Consistent marginals for a spin-½ chain with XXZ, ZXX and Z terms

Each site n ∈ ℤ has a spin ½, with Pauli matrices Xₙ, Yₙ, Zₙ, and

H = Σₙ [−XₙXₙ₊₁Zₙ₊₂ − ZₙXₙ₊₁Xₙ₊₂ − 0.5 Zₙ].

Bound the ground-state energy per site, e, by requiring a cluster's density matrix to look translation invariant.

Gaps and percentages come from the printed, rounded numbers, unless stated otherwise.

On sites 1…5, sharing each term equally among its copies gives

K = −(1/3) (X₁X₂Z₃ + X₂X₃Z₄ + X₃X₄Z₅ + Z₁X₂X₃ + Z₂X₃X₄ + Z₃X₄X₅) − (1/10) (Z₁ + Z₂ + Z₃ + Z₄ + Z₅),

whose translates add up to H. The sectors of K begin at −1.4351 for even parity of the number of steps down from all spins up and −1.417 for odd. So e ≥ −1.436 (bounds are verified and rounded outwards). Averaged over translations, the true state has the same reduced density matrix (marginal) on sites 1…4 and on 2…5, and minimizing ⟨K⟩ under that condition raises the bound to −1.286. To see what matters, each row below requires one more operator to have the same mean on all its copies in the cluster. Each was picked for its gain and simplicity, from up to 13 tried at that step.

operator | copies' means in the previous optimal density matrix | e ≥ | part of the full gain so far | lost if only this row is dropped (from unrounded values)
Zₙ | 0.87, 0.55, 0.24, 0.55, 0.87 | −1.349 | 58% | 67%
XₙXₙ₊₁ | 0.49, 0.31, 0.31, 0.49 | −1.320 | 77% | 16%
ZₙYₙ₊₁Zₙ₊₂Yₙ₊₃ | −0.20, 0.28 | −1.316 | 80% | 5%
YₙYₙ₊₁Zₙ₊₂ | −0.08, −0.49, −0.27 | −1.309 | 85% | 5%
XₙXₙ₊₁Zₙ₊₂ | 0.57, 0.46, 0.58 | −1.307 | 86% | 1%

The multipliers of these conditions add terms that cancel between translates. Rounded, they give the certificate

K′ = −0.32 X₁X₂Z₃ − 0.37 X₂X₃Z₄ − 0.31 X₃X₄Z₅ − 0.33 Z₁X₂X₃ − 0.34 Z₂X₃X₄ − 0.33 Z₃X₄X₅ + 0.08 Z₁ − 0.1 Z₂ − 0.47 Z₃ − 0.09 Z₄ + 0.08 Z₅ + 0.12 X₁X₂ − 0.12 X₂X₃ − 0.11 X₃X₄ + 0.11 X₄X₅ − 0.03 Z₁Y₂Z₃Y₄ + 0.03 Z₂Y₃Z₄Y₅ + 0.02 Y₁Y₂Z₃ − 0.03 Y₂Y₃Z₄ + 0.01 Y₃Y₄Z₅.

The sectors of K′ begin at −1.308 for even parity and −1.314 for odd. So e ≥ −1.314. The last row's −1.307 uses the multipliers before rounding, and the full −1.286 uses all the conditions, in separate certificates.

Matrix-product states of bond dimension χ give e ≤ −1.162 (χ = 2), −1.244 (χ = 4) and −1.248 (χ = 8 to 32). The best product state found has −1.076, so the correlation energy is about 0.172. The table's three lower bounds impose no condition, equal means for the terms of H, and equal marginals. The gap from the third to −1.248 is given relative to the correlation energy.

cluster | states | no condition | terms of H | marginals | gap | time
1, 2, 3 | 8 | −2.040 | −2.036 | −2.036 | 458% | 0.03 s
1…4 | 16 | −1.625 | −1.5 | −1.5 | 147% | 0.4 s
1…5 | 32 | −1.436 | −1.335 | −1.286 | 22% | 0.04 s
1…6 | 64 | −1.383 | −1.297 | −1.284 | 21% | 0.06 s
1…7 | 128 | −1.371 | −1.278 | −1.265 | 9.9% | 0.5 s

Hence −1.265 ≤ e ≤ −1.248. The lower bound comes from the marginals on sites 1…7, by a separate certificate that is not printed. On sites 1…7, operators outside H close 43% of the gap left at −1.278.

uncertified mean | optimum on 5 spins | on 7 | trial state
XₙXₙ₊₁Zₙ₊₂ | 0.518 | 0.490 | 0.469
ZₙXₙ₊₁Xₙ₊₂ | 0.518 | 0.490 | 0.469
Zₙ | 0.500 | 0.568 | 0.622
XₙXₙ₊₁ | 0.351 | 0.403 | 0.437
ZₙYₙ₊₁Zₙ₊₂Yₙ₊₃ | −0.103 | −0.166 | −0.151
YₙYₙ₊₁Zₙ₊₂ | −0.363 | −0.449 | −0.443

The optimum has entropy 0.82 bits on sites 1…5 but 1.29 on 1…4, a drop that no translation-invariant state can have. On 1…7 the drop is 0.75 bits.

With coefficient g on O = Zₙ, equal marginals within sites 1…6 and freshly optimized trial states with χ ≤ 16 give:

g | e ≥ | e ≤ | product state | gap | ⟨O⟩ at the optimum | in the trial state
−0.25 | −1.187 | −1.104 | −0.919 | 45% | 0.262 | 0.522
−0.5 | −1.284 | −1.248 | −1.076 | 21% | 0.500 | 0.622
−0.75 | −1.428 | −1.413 | −1.241 | 8.7% | 0.640 | 0.689
−1 | −1.5985 | −1.5920 | −1.4142 | 3.7% | 0.720 | 0.741
−1.5 | −1.9835 | −1.9820 | −1.7821 | 0.75% | 0.810 | 0.814